Weighted cluster bounds for the extended Hubbard model on the Laves graph at n = 3/4

Spin-½ electrons move on an infinite three-dimensional lattice with sites A, B, C and D in each cell. Each cell's bonds, with the far end's cell offset in brackets, are A–B, A–C, A–D, B–C(1,0,0), C–D(0,1,0), D–B(0,0,1). Each site has three bonds.

  H = Σ_bonds [−t T_ij + V n_i n_j] + Σ_sites U d_i,

with T_ij = Σ_σ (c†_iσ c_jσ + h.c.), n_i = n_i↑ + n_i↓ and d_i = n_i↑ n_i↓. Here t = 1, V = 3 and U = 1. There are n = 3/4 electrons per site, or 3 per cell, and e is the ground-state energy per site. How well do clusters of 2 to 8 sites bound e from below?

Bounds are rounded outwards (lower ones down, upper ones up), and levels are rounded down unless marked “about”. Unless stated otherwise, gaps and percentages come from the printed numbers.

Single bonds. Sharing each site's terms equally among its bonds writes H as a sum of two-site operators h.
  6 per cell: h = −T_12 + 3 n_1 n_2 + (1/3)(d_1 + d_2). Its covalent and even ionic singlets form [[3, −2], [−2, 1/3]]. With N = 0 to 4 electrons the lowest levels are 0, −1, 5/3 − (2/3)√13 ≥ −0.7371, 16/3 and 38/3.
A bond holds N = 3/2 on average, and the cheapest mixture has N = 1 and 2, with weights 1/2 and 1/2, so e ≥ 3/2 × [1/2 × (−1) + 1/2 × (−0.7371)] ≥ −1.3029.

Upper bounds come from trial states. Uncorrelated sites, filled at random so as to minimize just the on-site terms, have energy 2.53125. A Hartree–Fock state in a doubled cell (local spins up to 0.25, a net spin of 0.12 per site, densities that differ by up to 1.39 on equivalent sites) gives e ≤ −0.0243. Separate rods holding 5/6 of the bonds, in matrix-product states of bond dimension 50, give e ≤ 0.0518. A gap is the distance from a lower bound to −0.0243, relative to the energy 2.53125 + 0.0243 ≈ 2.5556 gained over the uncorrelated sites.

Anderson's clusters. Averaging a ground state over the lattice's symmetries keeps its energy and gives equivalent terms equal means. All sites are equivalent. So if a cluster operator h has the same total coefficient, for each type of term, as one cell of H − μ Σ n_i, then 4e − 3μ = ⟨h⟩, which is at least the lowest level λ of h over all sectors of particle number and Sᶻ. Each bound has its own best μ, and a cluster's means refer to a mixture of the lowest states of h with the right density. The table gives the lower bound on e when each total is shared equally, and when the shares are optimized. Sites are named by position, so B100 is site B of cell (1,0,0).
row | sites | shape | bonds | largest sector | equal weights | optimized | gap | seconds
(a) | A000 B000 C000 | path | 2 | 9 | −0.9291 | −0.8947 | 34% | <0.1
(b) | A000 B000 C000 D000 | star | 3 | 36 | −0.6370 | −0.6287 | 24% | <0.1
(c) | A000 B000 C000 D000 B001 | tree | 4 | 100 | −0.6526 | −0.4807 | 18% | 0.2
(d) | B000 A100 B100 C100 D100 D110 | tree | 5 | 400 | −0.5902 | −0.3991 | 15% | 0.3
(e) | A000 B000 C000 D000 B001 D010 C100 | tree | 6 | 1225 | −0.6716 | −0.3934 | 14% | 0.8
(f) | A000 B000 A100 C100 A110 D110 B111 | tree | 6 | 1225 | −0.6147 | −0.3712 | 14% | 1
(g) | A000 B000 A100 C100 A110 D110 A111 B111 | tree | 7 | 4900 | −0.5991 | −0.3490 | 13% | 9
(h) | B010 C100 A110 B110 C110 D110 B111 D120 | tree | 7 | 4900 | −0.5958 | −0.3370 | 12% | 5
With equal weights (c), (e), (f), (g) and (h) each lose to some smaller cluster. Optimized, (c) with 5 sites beats every equal-weight row.

Number the sites as listed, from 1. Row (a) has bonds 12 13. Its optimized weights, at μ = 1.56, round to
  h = −6(T_12 + T_13)/2 + 6.21 d_1 − 2.21(d_2 + d_3)/2 + 18(n_1 n_2 + n_1 n_3)/2 − 3.91 n_1 − 2.33(n_2 + n_3)/2.
With 0, 1, 2, … electrons the lowest levels are about 0.00, −7.00, −8.258, −6.77, −8.263, 24.45, 63.52. The proved minimum gives e ≥ [−8.2628 + 1.56 × 3]/4 = −0.8957. A separate certificate, not shown, has less rounded coefficients, and its own minimum over all particle numbers gives −0.8947.

Row (c) has bonds 12 13 14 45. Its optimized weights, at μ = 1.82, round to
  h = −2.5(T_12 + T_13)/2 − 2.48 T_14 − 1.02 T_45 − 0.39 d_1 + 1.5(d_2 + d_3)/2 + 2.07 d_4 + 0.82 d_5 + 7.13(n_1 n_2 + n_1 n_3)/2 + 5.82 n_1 n_4 + 5.05 n_4 n_5 − 1.24 n_1 − 2.33(n_2 + n_3)/2 − 2.39 n_4 − 1.32 n_5.
The levels are about 0.00, −4.88, −7.383, −7.382, −7.388, −7.20, −7.376, 0.55, 10.88, 35.60, 61.44. The proved minimum gives e ≥ [−7.3880 + 1.82 × 3]/4 = −0.4820. A separate certificate with less rounded coefficients gives −0.4807.

Row (d) has bonds 14 23 24 25 46. Its optimized weights, at μ = 1.66, round to
  h = −3.83(T_14 + T_23 + T_25 + T_46)/4 − 2.17 T_24 + 2(d_1 + d_3 + d_5 + d_6)/4 + 2(d_2 + d_4)/2 + 12.81(n_1 n_4 + n_2 n_3 + n_2 n_5 + n_4 n_6)/4 + 5.19 n_2 n_4 − 3.14(n_1 + n_3 + n_5 + n_6)/4 − 3.5(n_2 + n_4)/2.
The levels are about 0.00, −4.42, −6.583, −6.44, −6.577, −6.47, −6.572, −5.21, −5.20, 4.07, 15.91, 38.01, 62.72. The proved minimum gives e ≥ [−6.5831 + 1.66 × 3]/4 ≥ −0.4008. A separate certificate with less rounded coefficients gives −0.3991.

Row (h) has bonds 15 26 34 35 36 58 67. In its certificate, at μ = 1.65, h is the sum over rows of the coefficient times the average of the operators.
operators | equal share | mean at equal shares (uncertified) | optimized coefficient, rounded
T_ij, total −6:
  T_15, T_26, T_58, T_67 | 4/7 | 1.20 | −1.95
  T_34 | 1/7 | 0.77 | −0.79
  T_35, T_36 | 2/7 | 0.18 | −3.26
d_i, total 4:
  d_1, d_2, d_7, d_8 | 1/2 | 0.08 | 1.16
  d_3 | 1/8 | 0.02 | 0.49
  d_4 | 1/8 | 0.90 | 0.69
  d_5, d_6 | 1/4 | 0.24 | 1.66
n_i n_j, total 18:
  n_1 n_5, n_2 n_6, n_5 n_8, n_6 n_7 | 4/7 | 0.14 | 7.59
  n_3 n_4 | 1/7 | 0.11 | 2.83
  n_3 n_5, n_3 n_6 | 2/7 | 0.04 | 7.58
n_i, total −6.6:
  n_1, n_2, n_7, n_8 | 1/2 | 0.62 | −1.89
  n_3 | 1/8 | 0.14 | −1.32
  n_4 | 1/8 | 1.88 | −0.92
  n_5, n_6 | 1/4 | 0.75 | −2.47
The levels are about 0.00, −3.77, −5.85, −6.16, −6.296, −6.293, −6.301, −6.15, −6.21, −6.24, −6.315, −2.07, 3.27, 13.83, 22.03, 41.90, 62.80. The proved minimum gives e ≥ [−6.3148 + 1.65 × 3]/4 = −0.3412. A separate certificate with less rounded coefficients gives −0.3370. Equal weights let ⟨n_4⟩ exceed ⟨n_3⟩ by 1.74, and the optimum brings both to about 0.75.

Reweighting (h) gains 0.2588, or 45% of its gap at equal weights. By the unrounded bounds of separate runs, reweighting only T_ij gives 76% of that gain, only n_i gives 52%, only d_i gives 24% and only n_i n_j gives 23%. Reweighting all but T_ij gives 68%, all but n_i gives 89%, all but d_i gives 98% and all but n_i n_j gives 95%.

The gap 0.3127 of (h) splits among the terms of H by the difference of their uncertified means:
term | coefficient per site | mean in the bound | in the best trial state | part of the gap
T_ij | −1.5 | 0.677 | 0.360 | 0.476
d_i | 1 | 0.268 | 0.231 | −0.037
n_i n_j | 4.5 | 0.091 | 0.063 | −0.126

Result: −0.3370 ≤ e ≤ −0.0243, a gap of 12%. The lower bound comes from the separate certificate for row (h).